Temple's inequality for a quadratic-plus-quartic potential in two dimensions

(a) A particle in two dimensions has H = −∇² + V with V = r⁴/10 + r²/4 (ħ²/2m = 1). E₀ is its lowest energy. Enclose E₀ from the mean and variance of H in simple states, with a proved bound on the next level.
(b) As in (a), with V = r⁴/2 + r²/4.
(c) As in (a), with V = r⁴ + r²/4.

Bounds are rounded outwards (lower ones down, upper ones up), ρ is rounded down, and energy variances are rounded up. Gaps and percentages come from the rounded numbers as printed.

(a) The ground state has no node, so work among radial states. Here ∇²ψ = ψ″ + ψ′/r, with weight r.

Let E₁ be the next level in this sector. The harmonic potential V₀ = r² has levels eₙ = 4n + 2. Since
  V − V₀ + 45/32 = r⁴/10 − 3r²/4 + 45/32 = (1/10)(r² − 15/4)² ≥ 0
min–max gives E₁ ≥ 6 − 45/32 = 147/32.

If E₁ ≥ ρ, then (H − E₀)(H − ρ) ≥ 0, so a state of mean energy η < ρ and variance σ² gives Temple's bounds η − σ²/(ρ − η) ≤ E₀ ≤ η. Take ρ = 9/2.

For ψ = φ = e^(−9r²/20), (H − 9/5)ψ = (r⁴/10 − 14r²/25)φ. Averaging over the normalized φ², ⟨rⁿ⁺²⟩/⟨rⁿ⟩ = 5(n + 2)/9, so ⟨r²⟩ = 10/9, ⟨r⁴⟩ = 200/81, ⟨r⁶⟩ = 2000/243 and ⟨r⁸⟩ = 80000/2187. Then
  (ψ, (H − 9/5)ψ) = ⟨r⁴/10 − 14r²/25⟩ = 20/81 − 28/45 = −152/405
  ‖(H − 9/5)ψ‖² = ⟨r⁸/100 − 14r⁶/125 + 196r⁴/625⟩ = 800/2187 − 224/243 + 1568/2025 = 11936/54675
so η = 9/5 − 152/405 = 577/405 and σ² = 11936/54675 − (152/405)² < 0.0775. Thus E₀ ≥ 577/405 − 0.0775/(9/2 − 577/405) > 1.3994.

So 1.3994 ≤ E₀ ≤ 1.4247, a gap of 1.8% of the zero-point energy. Numerically (uncertified) E₀ ≈ 1.41205. On the same scale the lower bound misses it by 0.90%, and the upper by 0.90%. By Eckart's inequality this state has a squared overlap of at least (ρ − η)/(ρ − E₀) ≥ (2491/810)/(9/2 − 1.3994) ≥ 0.9918 with the true one.

(b) The harmonic potential V₀ = 9r²/4 has levels eₙ = (3/2)(4n + 2). Since
  V − V₀ + 2 = r⁴/2 − 2r² + 2 = (1/2)(r² − 2)² ≥ 0
min–max gives E₁ ≥ 9 − 2 = 7.

Take ρ = 7.

For ψ = φ = e^(−3r²/4), (H − 3)ψ = (r⁴/2 − 2r²)φ. Averaging over the normalized φ², ⟨rⁿ⁺²⟩/⟨rⁿ⟩ = (n + 2)/3, so ⟨r²⟩ = 2/3, ⟨r⁴⟩ = 8/9, ⟨r⁶⟩ = 16/9 and ⟨r⁸⟩ = 128/27. Then
  (ψ, (H − 3)ψ) = ⟨r⁴/2 − 2r²⟩ = 4/9 − 4/3 = −8/9
  ‖(H − 3)ψ‖² = ⟨r⁸/4 − 2r⁶ + 4r⁴⟩ = 32/27 − 32/9 + 32/9 = 32/27
so η = 3 − 8/9 = 19/9 and σ² = 32/27 − (8/9)² = 32/81. Thus E₀ ≥ 19/9 − (32/81)/(7 − 19/9) = 67/33 > 2.0303.

For ψ = (1 + 7r²/12)φ with φ = e^(−r²), (H − 2)ψ = (7r⁶/24 − 27r⁴/16 + 25r²/12 − 1/3)φ. Averaging over the normalized φ², ⟨rⁿ⁺²⟩/⟨rⁿ⟩ = (n + 2)/4, so ⟨r²⟩ = 1/2, ⟨r⁴⟩ = 1/2, ⟨r⁶⟩ = 3/4, ⟨r⁸⟩ = 3/2, ⟨r¹⁰⟩ = 15/4 and ⟨r¹²⟩ = 45/4. Then
  ‖ψ‖² = ⟨49r⁴/144 + 7r²/6 + 1⟩ = 49/288 + 7/12 + 1 = 505/288
  (ψ, (H − 2)ψ) = ⟨49r⁸/288 − 133r⁶/192 − 17r⁴/36 + 17r²/9 − 1/3⟩ = 49/192 − 133/256 − 17/72 + 17/18 − 1/3 = 85/768
  ‖(H − 2)ψ‖² = ⟨49r¹²/576 − 63r¹⁰/64 + 9361r⁸/2304 − 2081r⁶/288 + 787r⁴/144 − 25r²/18 + 1/9⟩ = 245/256 − 945/256 + 9361/1536 − 2081/384 + 787/288 − 25/36 + 1/9 = 415/4608
so η = 2 + (85/768)/(505/288) = 1667/808 and σ² = (415/4608)/(505/288) − (51/808)² < 0.0474. Thus E₀ ≥ 1667/808 − 0.0474/(7 − 1667/808) > 2.0535.

So 2.0535 ≤ E₀ ≤ 2.0632, a gap of 0.47% of the zero-point energy. Numerically (uncertified) E₀ ≈ 2.06039. On the same scale the lower bounds 2.0303 and 2.0535 miss it by 1.5% and 0.33%, and the upper bounds 2.1112 and 2.0632 by 2.5% and 0.14%. By Eckart's inequality the last state has a squared overlap of at least (ρ − η)/(ρ − E₀) ≥ (3989/808)/(7 − 2.0535) ≥ 0.998 with the true one.

(c) The harmonic potential V₀ = 4r² has levels eₙ = 2(4n + 2). Since
  V − V₀ + 225/64 = r⁴ − 15r²/4 + 225/64 = (r² − 15/8)² ≥ 0
min–max gives E₁ ≥ 12 − 225/64 = 543/64.

Take ρ = 25/3.

For ψ = φ = e^(−5r²/6), (H − 10/3)ψ = (r⁴ − 91r²/36)φ. Averaging over the normalized φ², ⟨rⁿ⁺²⟩/⟨rⁿ⟩ = 3(n + 2)/10, so ⟨r²⟩ = 3/5, ⟨r⁴⟩ = 18/25, ⟨r⁶⟩ = 162/125 and ⟨r⁸⟩ = 1944/625. Then
  (ψ, (H − 10/3)ψ) = ⟨r⁴ − 91r²/36⟩ = 18/25 − 91/60 = −239/300
  ‖(H − 10/3)ψ‖² = ⟨r⁸ − 91r⁶/18 + 8281r⁴/1296⟩ = 1944/625 − 819/125 + 8281/1800 = 52153/45000
so η = 10/3 − 239/300 = 761/300 and σ² = 52153/45000 − (239/300)² < 0.525. Thus E₀ ≥ 761/300 − 0.525/(25/3 − 761/300) > 2.4460.

For ψ = (1 + 3r²/4)φ with φ = e^(−5r²/4), (H − 3)ψ = (3r⁶/4 − 7r⁴/2 + 3r² − 1)φ. Averaging over the normalized φ², ⟨rⁿ⁺²⟩/⟨rⁿ⟩ = (n + 2)/5, so ⟨r²⟩ = 2/5, ⟨r⁴⟩ = 8/25, ⟨r⁶⟩ = 48/125, ⟨r⁸⟩ = 384/625, ⟨r¹⁰⟩ = 768/625 and ⟨r¹²⟩ = 9216/3125. Then
  ‖ψ‖² = ⟨9r⁴/16 + 3r²/2 + 1⟩ = 9/50 + 3/5 + 1 = 89/50
  (ψ, (H − 3)ψ) = ⟨9r⁸/16 − 15r⁶/8 − 5r⁴/4 + 9r²/4 − 1⟩ = 216/625 − 18/25 − 2/5 + 9/10 − 1 = −1093/1250
  ‖(H − 3)ψ‖² = ⟨9r¹²/16 − 21r¹⁰/4 + 67r⁸/4 − 45r⁶/2 + 16r⁴ − 6r² + 1⟩ = 5184/3125 − 4032/625 + 6432/625 − 216/25 + 128/25 − 12/5 + 1 = 1809/3125
so η = 3 + (−1093/1250)/(89/50) = 5582/2225 and σ² = (1809/3125)/(89/50) − (1093/2225)² < 0.084. Thus E₀ ≥ 5582/2225 − 0.084/(25/3 − 5582/2225) > 2.4943.

So 2.4943 ≤ E₀ ≤ 2.5088, a gap of 0.58% of the zero-point energy. Numerically (uncertified) E₀ ≈ 2.50470. On the same scale the lower bounds 2.4460 and 2.4943 miss it by 2.3% and 0.42%, and the upper bounds 2.5367 and 2.5088 by 1.3% and 0.16%. By Eckart's inequality the last state has a squared overlap of at least (ρ − η)/(ρ − E₀) ≥ (38879/6675)/(25/3 − 2.4943) ≥ 0.9975 with the true one.